16 s and d bosons between the O(6) and SU(3) limits: the lowest L = 2 level

In the interacting boson model of a nucleus, 16 bosons occupy one s and five d states. With n_d the number of d bosons, d̃_m = (−1)^m d_(−m) and T_k = [d† × d̃] coupled to rank k,
H = −Q·Q, Q = d†s + s†d̃ − 0.2 (√7/2) T₂,
in units of the quadrupole strength. Bound E, the lowest energy with angular momentum L = 2.

After allowing for any numerical error, bounds are rounded outwards (lower ones down, upper ones up), and gaps come from the printed numbers. In the pair matrices, diagonal elements are rounded down, and the others away from zero.

Q = 0.8 Q′ + 0.2 Q″ mixes generators of O(6) and SU(3), so Q·Q = 0.8 Q′·Q′ + 0.2 Q″·Q″ − 0.28 T₂·T₂. In the labels σ of O(6) and τ of O(5), Q′·Q′ = σ(σ + 4) − τ(τ + 3), while Q″·Q″ = C/2 − 3L(L + 1)/8 with the SU(3) Casimir C = λ² + μ² + λμ + 3λ + 3μ, and T₂·T₂ = [4n_d(n_d + 5) − 4τ(τ + 3) + L(L + 1)]/14. So at L = 2, H = f − 0.8 σ(σ + 4) − 0.1 C, with f = 0.4 n_d + 0.08 n_d² + 0.72 τ(τ + 3) + 0.57, and E is at least the sum of the parts' minima. This L allows τ = 1, 2, 4, 5, 7, … with n_d = τ, τ + 2, …, and f is least at n_d = 1, τ = 1. With σ ≤ 16 and C ≤ 32·35 (at λ = 32, μ = 0), E ≥ 3.93 − 256 − 112 ≥ −364.07. The first two parts both conserve τ, and together are tridiagonal in n_d, since σ(σ + 4) = 16·20 − P†P with P = d̃·d̃ − s². At τ = 1 the diagonal is (−84.07, −114.63, −131.75, −135.43, −125.67, −102.47, −65.83, −15.75) and the off-diagonal −0.8·(√2940, √5616, √7260, √7488, √6300, √4080, √1596), with no eigenvalue below −245.41. Next, τ = 2 has none below −240.83, τ = 4 none below −227.05 and τ = 5 none below −217.83, nor do the remaining τ. So E ≥ −245.41 − 112 ≥ −357.41.

H is also a sum over 120 pairs, once one-body terms are shared among 15 partners. On the pair states (s², d²) of spin 0, (sd, d²) of spin 2 and d² of spin 4, the pair Hamiltonian, rounded so that its lowest eigenvalues can only fall, is [−0.6667, −4.4722; −4.4722, −0.2827], [−2.4047, 0.7484; 0.7484, −0.1127] and −0.1827, with lowest eigenvalues ≥ −4.9511, −2.6275 and −0.1827. So E ≥ 120·(−4.9511) ≥ −594.14. Fixing ⟨L·L⟩ = 6 gives −408.35. That optimum is no state, since its unrounded moments give ⟨|d†s − s†d̃|²⟩ ≈ −303 and ⟨T₃·T₃⟩ ≈ −51.

Squares of one-body operators can't be negative, so they can be subtracted from H first, as can any multiple of L·L − 6, which vanishes in this sector. The best choice, rounded, is O₁†·O₁ + 1.16 T₃·T₃ + 0.26 (L·L − 6), with O₁ = −0.11 d†s + 0.15 s†d̃ + 0.03 (√7/2) T₂. The pair matrices become [−0.6618, −4.3984; −4.3984, 5.6674], [−2.6442, 0.7461; 0.7461, −0.8228] and −2.9104, with lowest eigenvalues ≥ −2.9158, −2.9109 and −2.9104. So E ≥ 120·(−2.9158) ≥ −349.90. Unrounded, the bound is −349.50. Reoptimized, it falls to −349.72 without the squares of rank 2 and −360.92 without T₃·T₃, while any other one kind can be left out to these digits.

The lowest L = 2 states of the three symmetry limits, and diagonalization (885 states), give upper bounds. The relaxations' moments are uncertified.
source | bound on E | ⟨n_d⟩ | ⟨n_d²⟩ | ⟨Q·Q⟩
U(5) vibrator | ≤ −106.06 | 1.00 | 1.00 | 106.07
O(6) γ-soft rotor | ≤ −317.78 | 7.18 | 55.82 | 317.78
SU(3) rotor | ≤ −314.49 | 10.35 | 110.98 | 314.49
diagonalization | ≤ −341.58 | 7.83 | 65.56 | 341.59
with squares (30 ms) | ≥ −349.50 | 7.72 | 67.35 | 349.49
pairs and L·L (20 ms) | ≥ −408.35 | 7.46 | 119.31 | 408.35
So −349.50 ≤ E ≤ −341.58, with the lower bound from the unrounded squares, which aren't printed. Relative to the quadrupole energy 341.59, the gaps are 6.6% for the separate Casimirs, 4.6% for the tridiagonal bound, 20% for pairs with ⟨L·L⟩ fixed and 2.3% with squares.

Two lower bounds and the upper bound, for even L up to 8:
L | tridiagonal | with squares | E ≤
0 | −361.03 | −351.06 | −343.94
2 | −357.41 | −349.50 | −341.58
4 | −351.50 | −345.85 | −336.22
6 | −343.29 | −340.09 | −328.06
8 | −332.78 | −332.18 | −317.30
E(2) − E(0) lies between −5.56 and 9.48, so these bounds don't order the two.